Is the CCSD density matrix that of any state? MgF⁺ at 3.4 Å, (8e, 8o)

The bond is stretched from 1.72 to 3.4 Å. H is the Coulomb Hamiltonian of 8 electrons in the 8 natural orbitals of a ¹A₁ CASSCF/def2-SVP solution, with 6 inner orbitals (4 a₁, 1 b₁, 1 b₂) kept full. This finite model is defined by its integrals in double precision, and its lower bounds say nothing about the continuum.

Orbitals (C2v labels; main atomic weights; outer means beyond the valence shells):
1 (a₁): F 2sσ
2 (b₁), 3 (b₂): F 2pπ
4 (a₁): σ; F 2p 54%, Mg 3s 45%
5 (a₁): σ*; Mg 3s 53%, F 2p 46%
6 (b₁), 7 (b₂): outer F pπ
8 (a₁): outer F sσ

The determinant Φ with occupations |22220000⟩ lies at −298.3826 hartree. E is H's lowest singlet eigenvalue, in millihartree (mEh) from there, and −E will be called the correlation energy. Which positivity conditions do the CCSD moments break, and does that take the CCSD energy below E?

Energy bounds are rounded outwards (lower ones down, upper ones up), and the Hartree–Fock, MP2, CCSD and CCSD(T) energies towards E. The bounds' gaps, and the percentages that follow, come from the printed numbers.

⟨H⟩ is linear in the one- and two-electron density matrices (the moments), so its minimum under conditions that every state obeys is a lower bound, here certified in interval arithmetic. The minimizing moments are called the optimum. With annihilators a, occupations n = a†a and their total N, ⟨B†B⟩ ≥ 0 for any linear combination B of monomials aa (D), a†a† (Q) or a†a (G). For aaa (T1) or a†aa (T2), the three-electron terms cancel in ⟨B†B + BB†⟩ ≥ 0. The moments are spin-invariant, and obey the sum rules ⟨X(N − 8)⟩ = ⟨XS_z⟩ = 0 for X = 1 or a†a.

Full CI (492 ¹A₁ functions) gives a state Ψ with the leading weights |22220000⟩ 0.616, |22202000⟩ 0.366, |21120110⟩ 0.0027, |21102110⟩ 0.0018, |20220200⟩ 0.0015, |22020020⟩ 0.0015. Ψ proves E ≤ −257.951 and is numerically exact, so a lower bound's gap to that is its own slack. MP2, CCSD (iterated from the CISD amplitudes) and CCSD(T) are floating-point values for the same H, on the restricted Hartree–Fock solution that Φ relaxes to. Its HOMO–LUMO gap is 0.21 hartree. In mEh from Φ, it lies at −17.524, MP2 at −232.526, CCSD at −255.163 and CCSD(T) at −273.146.

The CCSD moments are symmetrized matrix elements between its left (Λ) and right states. They obey the sum rules and give its energy, but since the two states differ, squares need not be positive. Like the optima, they are uncertified. In this selection, n with no arrow counts both spins, and S is an orbital's spin.
rounded mean of | Ψ | CCSD | DQG+T1+T2 | DQG
n₁ | 1.993 | 1.993 | 1.992 | 1.989
n₂, n₃ | 1.987 | 1.987 | 1.986 | 1.966
n₄ | 1.254 | 1.221 | 1.254 | 1.278
n₅ | 0.747 | 0.779 | 0.747 | 0.760
n₆, n₇ | 0.013 | 0.012 | 0.013 | 0.015
n₈ | 0.008 | 0.008 | 0.008 | 0.010
a†₅↑a†₅↓a₄↓a₄↑ | −0.483 | −0.487 | −0.482 | −0.461
a†₆↑a†₆↓a₂↓a₂↑ | −0.050 | −0.050 | −0.050 | −0.054
a†₈↑a†₈↓a₁↓a₁↑ | −0.023 | −0.022 | −0.023 | −0.013
S₂·S₆ | −0.005 | −0.004 | −0.005 | −0.004

An eigenvalue is the least value of a condition's mean square over B with coefficients of norm 1. For the CCSD moments:
condition | eigenvalue | its operator B
D | −0.0013 | 0.55 a₅↓a₄↑ − 0.55 a₅↑a₄↓ + 0.48 a₅↓a₅↑ + 0.41 a₄↓a₄↑ + …
Q | −0.0013 | 0.55 a†₄↑a†₅↓ − 0.55 a†₄↓a†₅↑ − 0.47 a†₄↑a†₄↓ − 0.40 a†₅↑a†₅↓ + …
G | −0.0030 | 0.40 a†₄↑a₅↑ + 0.40 a†₄↓a₅↓ + 0.32 a†₂↑a₆↑ + 0.32 a†₂↓a₆↓ − 0.32 a†₃↑a₇↑ + …
T1 | −0.0015 | 0.64 a₆↑a₅↓a₄↑ − 0.55 a₆↑a₅↑a₄↓ − 0.31 a₆↑a₄↓a₄↑ − 0.28 a₆↑a₅↓a₅↑ + 0.23 a₅↓a₅↑a₂↑ + …
T2 | −0.0051 | 0.59 a†₄↓a₅↓a₅↑ − 0.46 n₅↓a₄↑ − 0.43 n₅↑a₄↑ + 0.33 n₄↓a₄↑ − 0.16 n₆↓a₄↑ + …

CCSD violates D, for example on orbitals 4 [σ] and 5 [σ*]. Take B₁ = a₄↓a₄↑, B₂ = a₅↓a₅↑ and B₃ = a₅↓a₄↑.
rounded mean of | Ψ | CCSD
B₁†B₁ = n₄↑n₄↓ | 0.62571 | 0.60967
B₂†B₂ = n₅↑n₅↓ | 0.37221 | 0.38859
B₃†B₃ = n₄↑n₅↓ | 0.00060 | 0.00039
B₁†B₂ = a†₄↑a†₄↓a₅↓a₅↑ | −0.48250 | −0.48689
B₁†B₃ = n₄↑a†₄↓a₅↓ | −0.00022 | −0.01531
B₂†B₃ = n₅↓a†₅↑a₄↑ | 0.00024 | 0.01142
For B = 4B₁ + 5B₂ + 6B₃, the last column gives ⟨B†B⟩ = 16×0.60967 + 25×0.38859 + 36×0.00039 − 40×0.48689 − 48×0.01531 + 60×0.01142 = −0.04177, against 0.04205 in Ψ.

CCSD violates Q, for example on orbitals 4 [σ] and 5 [σ*]. Take B₁ = a†₅↑a†₅↓, B₂ = a†₄↑a†₄↓ and B₃ = a†₄↑a†₅↓.
rounded mean of | Ψ | CCSD
B₁†B₁ = (1−n₅↑)(1−n₅↓) = 1 − n₅↑ − n₅↓ + n₅↑n₅↓ | 0.6257 | 0.6096
B₂†B₂ = (1−n₄↑)(1−n₄↓) = 1 − n₄↑ − n₄↓ + n₄↑n₄↓ | 0.3722 | 0.3885
B₃†B₃ = (1−n₄↑)(1−n₅↓) = 1 − n₄↑ − n₅↓ + n₄↑n₅↓ | 0.0006 | 0.0003
B₁†B₂ = a₅↓a₅↑a†₄↑a†₄↓ = a†₄↑a†₄↓a₅↓a₅↑ | −0.4825 | −0.4869
B₁†B₃ = −(1 − n₅↓)a†₄↑a₅↑ | 0.0002 | 0.0153
B₂†B₃ = −(1 − n₄↑)a†₅↓a₄↓ | −0.0002 | −0.0114
For B = 4B₁ + 5B₂ − 6B₃, the last column gives ⟨B†B⟩ = 16×0.6096 + 25×0.3885 + 36×0.0003 − 40×0.4869 − 48×0.0153 + 60×0.0114 = −0.0495, against 0.0402 in Ψ.

CCSD violates G, for example on orbitals 2 [F 2pπ], 4 [σ], 5 [σ*] and 6 [outer F pπ]. Take B₁ = a†₅↓a₂↓ and B₂ = a†₄↑a₆↑.
rounded mean of | Ψ | CCSD
B₁†B₁ = n₂↓(1−n₅↓) = n₂↓ − n₂↓n₅↓ | 0.62273 | 0.60428
B₂†B₂ = (1−n₄↑)n₆↑ = n₆↑ − n₄↑n₆↑ | 0.00256 | 0.00002
B₁†B₂ = a†₂↓a₅↓a†₄↑a₆↑ = a†₂↓a†₄↑a₆↑a₅↓ | 0.00860 | 0.00896
In the last column the cross term's size exceeds the Cauchy–Schwarz limit √(0.60428×0.00002) = 0.00348. For B = B₁ − 43B₂, ⟨B†B⟩ = 0.60428 + 1849×0.00002 − 86×0.00896 = −0.12930, against 4.61657 in Ψ.

CCSD violates T1, for example on orbitals 4 [σ], 5 [σ*] and 8 [outer F sσ]. Take B₁ = a₈↑a₅↓a₅↑, B₂ = a₈↑a₅↓a₄↑ and B₃ = a₈↑a₅↑a₄↓ (braces are anticommutators).
rounded mean of | Ψ | CCSD
{B₁†, B₁} = n₅↑n₅↓n₈↑ + (1−n₅↑)(1−n₅↓)(1−n₈↑) = 1 − n₅↑ − n₅↓ − n₈↑ + n₅↑n₅↓ + n₅↑n₈↑ + n₅↓n₈↑ | 0.6249 | 0.6061
{B₂†, B₂} = n₄↑n₅↓n₈↑ + (1−n₄↑)(1−n₅↓)(1−n₈↑) | 0.0007 | 0.0004
{B₃†, B₃} = n₄↓n₅↑n₈↑ + (1−n₄↓)(1−n₅↑)(1−n₈↑) | 0.0004 | 0.0003
{B₁†, B₂} = [n₅↓n₈↑ − (1−n₅↓)(1−n₈↑)]a†₅↑a₄↑ = −(1 − n₅↓ − n₈↑)a†₅↑a₄↑ | 0.0002 | 0.0153
{B₁†, B₃} = −[n₅↑n₈↑ − (1−n₅↑)(1−n₈↑)]a†₅↓a₄↓ = (1 − n₅↑ − n₈↑)a†₅↓a₄↓ | −0.0003 | −0.0153
{B₂†, B₃} = [n₈↑ + (1−n₈↑)]a†₄↑a†₅↓a₅↑a₄↓ = a†₄↑a†₅↓a₅↑a₄↓ | 0.0000 | 0.0002
For B = B₁ − 12B₂ + 14B₃, the last column gives ⟨B†B + BB†⟩ = 0.6061 + 144×0.0004 + 196×0.0003 − 24×0.0153 − 28×0.0153 − 336×0.0002 = −0.1403, against 0.7909 in Ψ.

CCSD violates T2, for example on orbitals 2 [F 2pπ], 4 [σ] and 5 [σ*]. Take B₁ = a†₂↓a₅↓a₅↑, B₂ = a†₂↓a₅↑a₄↓ and B₃ = a†₂↓a₅↓a₄↑.
rounded mean of | Ψ | CCSD
{B₁†, B₁} = (1−n₂↓)n₅↑n₅↓ + n₂↓(1−n₅↑)(1−n₅↓) = n₂↓ − n₂↓n₅↑ − n₂↓n₅↓ + n₅↑n₅↓ | 0.62435 | 0.60333
{B₂†, B₂} = (1−n₂↓)n₄↓n₅↑ + n₂↓(1−n₄↓)(1−n₅↑) | 0.00074 | 0.00039
{B₃†, B₃} = (1−n₂↓)n₄↑n₅↓ + n₂↓(1−n₄↑)(1−n₅↓) | 0.00043 | 0.00031
{B₁†, B₂} = −[(1−n₂↓)n₅↑ − n₂↓(1−n₅↑)]a†₅↓a₄↓ = (n₂↓ − n₅↑)a†₅↓a₄↓ | −0.00025 | −0.01527
{B₁†, B₃} = [(1−n₂↓)n₅↓ − n₂↓(1−n₅↓)]a†₅↑a₄↑ = −(n₂↓ − n₅↓)a†₅↑a₄↑ | 0.00027 | 0.01531
{B₂†, B₃} = [(1−n₂↓) + n₂↓]a†₄↓a†₅↑a₅↓a₄↑ = a†₄↓a†₅↑a₅↓a₄↑ | −0.00003 | 0.00023
For B = B₁ + 12B₂ − 13B₃, the last column gives ⟨B†B + BB†⟩ = 0.60333 + 144×0.00039 + 169×0.00031 − 24×0.01527 − 26×0.01531 − 312×0.00023 = −0.12442, against 0.79992 in Ψ.

The lower bounds L are:
conditions | L | gap over −E | seconds
DQ | −1052.143 | 308% | 0.05
DQG | −268.247 | 4.0% | 0.1
DQG+T1 | −262.267 | 1.7% | 0.2
DQG+T1+T2 | −258.227 | 0.11% | 1.6
Each comes with an identity ⟨H⟩ − L = a sum of squares, which holds for any moments that obey the sum rules. Split by condition, the certificates found give, in mEh:
certificate | moments | D | Q | G | T1 | T2 | rounding | ⟨H⟩ − L
DQ | Ψ | 413.445 | 380.747 | – | – | – | 0.000 | 794.192
DQ | CCSD | 414.172 | 382.809 | – | – | – | −0.001 | 796.980
DQG | Ψ | 3.253 | 1.254 | 5.788 | – | – | 0.001 | 10.296
DQG | CCSD | 3.387 | 1.259 | 8.439 | – | – | −0.001 | 13.084
DQG+T1 | Ψ | 0.592 | 0.792 | 1.159 | 1.772 | – | 0.001 | 4.316
DQG+T1 | CCSD | 0.518 | 0.930 | 4.015 | 1.642 | – | −0.001 | 7.104
DQG+T1+T2 | Ψ | 0.004 | 0.025 | 0.067 | 0.063 | 0.115 | 0.002 | 0.276
DQG+T1+T2 | CCSD | 0.017 | 0.104 | 0.933 | 0.128 | 1.884 | −0.002 | 3.064

CCSD is at least 2.788 mEh above E (about 1.1% of −E), although no state has its moments. DQG already shows that CCSD(T) is below E, and DQG+T1+T2 puts it at least 14.919 mEh below (about 5.8% of −E). MP2 is at least 25.425 mEh above E (about 9.9% of −E).